The order of the levels of a one-electron model of Cr

In the continuum in three dimensions, H = −½∇² + V(r) in atomic units, with V(r) = −(1 + 23/(1 + 2.7(e^(1.4r) − 1)))/r. The parameters are round model values. A level's label starts with its number of radial nodes plus ℓ + 1. In what order do the bound levels come, as 24 spin-½ particles fill them, and how short a proof does each step have?

Bounds are rounded outwards (lower ones down, upper ones up), and each staircase's heights away from the curve that it bounds, sometimes with an extra margin. Gaps between levels come from the printed numbers.

At a fixed energy ε, w = √r times the radial function obeys w″ = Qw in the variable ln r, with Q = (ℓ + ½)² + 2r²(V − ε). By Sturm's theorem its zeros count the sector's levels below ε, and raising Q can only remove zeros. So a staircase above Q can prove that one level is below ε, and a staircase below Q that the next is above. The table lists consecutive levels from a validated integration, with the running number of states. It then gives the gap to the next level, between the middles of their intervals and relative to the lower one's binding energy, a separating ε, and the fewest steps found for the two staircases, with at most 60 each and round radii.

level | E between | states | gap | ε | steps
1s | −214.7 and −214.6 | 2 | 89% | −81 | 5 + 4
2s | −23.08 and −23.07 | 4 | 15% | – | none found
2p | −19.58 and −19.57 | 10 | 88% | −11 | 7 + 6
3s | −2.307 and −2.306 | 12 | 41% | −1.8 | 51 + 28
3p | −1.355 and −1.354 | 18 | 85% | −0.6 | 14 + 10
4s | −0.2077 and −0.2076 | 20 | 44% | −0.14 | 20 + 24
4p | −0.1162 and −0.1161 | 26 | 36% | −0.09 | 13 + 24
5s | −0.07431 and −0.07430 | 28 | 17% | −0.068 | 57 + 34
3d | −0.06168 and −0.06167 | 38 | 16% | – | none found
5p | −0.05210 and −0.05209 | 44 | – | – | –
In this model the 24 particles leave two places free in 4p.

Three of these pairs of staircases are written out below. On a step of height ±k², let a be k times its length in ln r. Then y = w′/w becomes k(y + k tanh a)/(k + y tanh a) for +k², and k(y − k tan a)/(k + y tan a) for −k². A finite first step starts w at y = k, and the last step adds a zero if it's entered with y < −k. A wall is an infinitely high step, which starts w at zero or ends the count. Each row gives the radius where a step ends, its height (proved in interval arithmetic), a, the new y and the zeros so far. The proof itself uses unrounded a and y.

For 2p < −11, Q = 2.25 − 2r + 22r² − 460r/(27e^(1.4r) − 17), and a staircase above Q must give at least one zero:
r | height | a | y | zeros
0.054 | 2.26 | – | 1.503 | 0
0.097 | 0.16 | 0.2343 | 0.8555 | 0
0.15 | −0.94 | 0.4226 | 0.3003 | 0
0.34 | −1.78 | 1.092 | −1.583 | 0
0.47 | 0.02 | 0.04579 | −3.230 | 0
0.74 | 7.06 | 1.206 | 64.26 | 1
∞ | wall | – | – | 1

For 3s > −11, Q = 0.25 − 2r + 22r² − 460r/(27e^(1.4r) − 17), and a staircase below Q must give at most two zeros:
r | height | a | y | zeros
0.0038 | 0.07 | – | 0.2646 | 0
0.0097 | −0.2 | 0.4191 | 0.05172 | 0
0.0205 | −0.66 | 0.6079 | −0.4918 | 0
0.04 | −1.39 | 0.7881 | −2.889 | 0
0.61 | −4.28 | 5.637 | −0.6462 | 2
∞ | 1.17 | – | k ≈ 1.082 | 2

For 3p < −0.6, Q = 2.25 − 2r + 1.2r² − 460r/(27e^(1.4r) − 17), and a staircase above Q must give at least two zeros:
r | height | a | y | zeros
0.037 | 2.26 | – | 1.503 | 0
0.065 | 0.69 | 0.4681 | 1.042 | 0
0.091 | −0.25 | 0.1682 | 0.7071 | 0
0.12 | −0.98 | 0.2739 | 0.3573 | 0
0.155 | −1.66 | 0.3297 | −0.07640 | 0
0.2 | −2.34 | 0.3899 | −0.7198 | 0
0.32 | −3.01 | 0.8154 | −4.580 | 0
0.84 | −4.06 | 1.945 | 0.08198 | 1
1.05 | −3.33 | 0.4072 | −0.6917 | 1
1.3 | −2.31 | 0.3246 | −1.421 | 1
1.6 | −0.98 | 0.2056 | −2.322 | 1
2.15 | 1.64 | 0.3784 | −5.389 | 1
4 | 13.2 | 2.256 | 4.068 | 2
∞ | wall | – | – | 2

For 4s > −0.6, Q = 0.25 − 2r + 1.2r² − 460r/(27e^(1.4r) − 17), and a staircase below Q must give at most three zeros:
r | height | a | y | zeros
0.0033 | 0.09 | – | 0.3000 | 0
0.009 | −0.17 | 0.4137 | 0.09019 | 0
0.0165 | −0.5 | 0.4286 | −0.2201 | 0
0.027 | −0.93 | 0.4749 | −0.8111 | 0
0.046 | −1.64 | 0.6823 | −3.815 | 0
0.16 | −4.43 | 2.624 | −1.287 | 1
1.3 | −6.62 | 5.390 | 1.178 | 3
1.85 | −4.32 | 0.7333 | −0.4599 | 3
2.75 | −1.83 | 0.5363 | −1.584 | 3
∞ | 2.81 | – | k ≈ 1.676 | 3

For 4p < −0.09, Q = 2.25 − 2r + 0.18r² − 460r/(27e^(1.4r) − 17), and a staircase above Q must give at least three zeros:
r | height | a | y | zeros
0.049 | 2.26 | – | 1.503 | 0
0.081 | 0.27 | 0.2612 | 0.9408 | 0
0.115 | −0.72 | 0.2974 | 0.5081 | 0
0.155 | −1.57 | 0.3740 | 0.01409 | 0
0.205 | −2.36 | 0.4295 | −0.6867 | 0
0.43 | −3.12 | 1.308 | 16.23 | 1
0.91 | −4.68 | 1.622 | −0.4015 | 1
1.25 | −4.12 | 0.6444 | −2.263 | 1
7 | −2.89 | 2.929 | −1.472 | 2
8.9 | −1.29 | 0.2727 | −2.807 | 2
11.5 | 3.06 | 0.4483 | −6.371 | 2
18.5 | 26.86 | 2.464 | 5.968 | 3
∞ | wall | – | – | 3

For 5s > −0.09, Q = 0.25 − 2r + 0.18r² − 460r/(27e^(1.4r) − 17), and a staircase below Q must give at most four zeros:
r | height | a | y | zeros
0.00165 | 0.17 | – | 0.4123 | 0
0.004 | 0.06 | 0.2169 | 0.3418 | 0
0.0066 | −0.06 | 0.1227 | 0.2658 | 0
0.0097 | −0.2 | 0.1722 | 0.1704 | 0
0.013 | −0.35 | 0.1732 | 0.06370 | 0
0.017 | −0.52 | 0.1934 | −0.07625 | 0
0.022 | −0.73 | 0.2203 | −0.2730 | 0
0.0275 | −0.95 | 0.2175 | −0.5206 | 0
0.035 | −1.24 | 0.2685 | −0.9492 | 0
0.044 | −1.57 | 0.2867 | −1.698 | 0
0.058 | −2.04 | 0.3946 | −4.540 | 0
0.125 | −3.79 | 1.495 | 1.016 | 1
0.155 | −4.37 | 0.4497 | 0.005642 | 1
0.19 | −4.92 | 0.4516 | −1.069 | 1
0.245 | −5.59 | 0.6011 | −3.899 | 1
1.35 | −6.95 | 4.499 | 2.757 | 3
1.8 | −5.97 | 0.7029 | 0.3513 | 3
7.5 | −5.37 | 3.307 | −0.03490 | 4
8.7 | −4.63 | 0.3194 | −0.7505 | 4
10 | −3.53 | 0.2616 | −1.404 | 4
11.5 | −1.76 | 0.1854 | −2.062 | 4
13.5 | 1.05 | 0.1643 | −2.818 | 4
16.5 | 6.05 | 0.4936 | −3.557 | 4
∞ | 16.25 | – | k ≈ 4.031 | 4